A perturbation series with a proved remainder for a linear rotor in an axial field

A linear rotor has H = L² + V with V = gP and P = −cos²θ, in units of its rotational constant. E₀ is its lowest energy. Enclose E₀ for every g ≥ 0.

Bounds are rounded outwards (lower ones down, upper ones up). Percentage gaps come from the rounded numbers as printed.

The ground state has no node, so work among functions of θ alone. Here ∇²ψ = ψ″ + ψ′ cot θ, with weight sin θ. Put c = cos θ ∈ [−1, 1].

For W = w(c) sin θ, E₀ lies between the extremes of the local energy of exp(−∫W), U = V + div W − W², where div W = 2cw − (1 − c²)dw/dc. Expand W = gW₁ + g²W₂, and make U constant order by order. At order k, div Wₖ must be a source's mean minus that source, where ⟨cⁿ⁺²⟩/⟨cⁿ⟩ = (n + 1)/(n + 3) and odd moments vanish.

Order 1. The source is P = −c², with mean −1/3. So div W₁ = c² − 1/3 and W₁ = (c/3) sin θ.

Order 2. The source is −W₁² = c⁴/9 − c²/9, with mean 1/45 − 1/27 = −2/135. So div W₂ = −c⁴/9 + c²/9 − 2/135 and W₂ = (2c/135 − c³/45) sin θ.

What remains is U = −g/3 − 2g²/135 + g³A − g⁴W₂², with A = −2W₁W₂ = −2c⁶/135 + 2c⁴/81 − 4c²/405. Now
  (405/2)A + 1/4 = −3c⁶ + 5c⁴ − 2c² + 1/4 = (c² − 1/4)²(55/16 − 3c²) + (1/16)(c² − 3/4)² ≥ 0
  1/12 − (405/2)A = 3c⁶ − 5c⁴ + 2c² + 1/12 = 3c²(c² − 5/6)² + (1/12)(1 − c²) ≥ 0
and as |cⁿ sin θ| ≤ √(nⁿ/(n + 1)ⁿ⁺¹), |W₂| ≤ (1/135)(9√3/16 + 1) ≤ √(1/4556). So
  −g/3 − 2g²/135 − g³/810 − g⁴/4556 ≤ E₀ ≤ −g/3 − 2g²/135 + g³/2430

At three couplings, the last bounds on E₀ and their gap as a share of the second-order term are
g | lower | upper | numerical (uncertified) | size of that term | gap
1/2 | −0.170539 | −0.170318 | −0.170428 | 0.00370 | 6.0%
2 | −0.7394 | −0.7226 | −0.7294 | 0.0593 | 28%
8 | −5.15 | −3.40 | −3.73 | 0.948 | 185%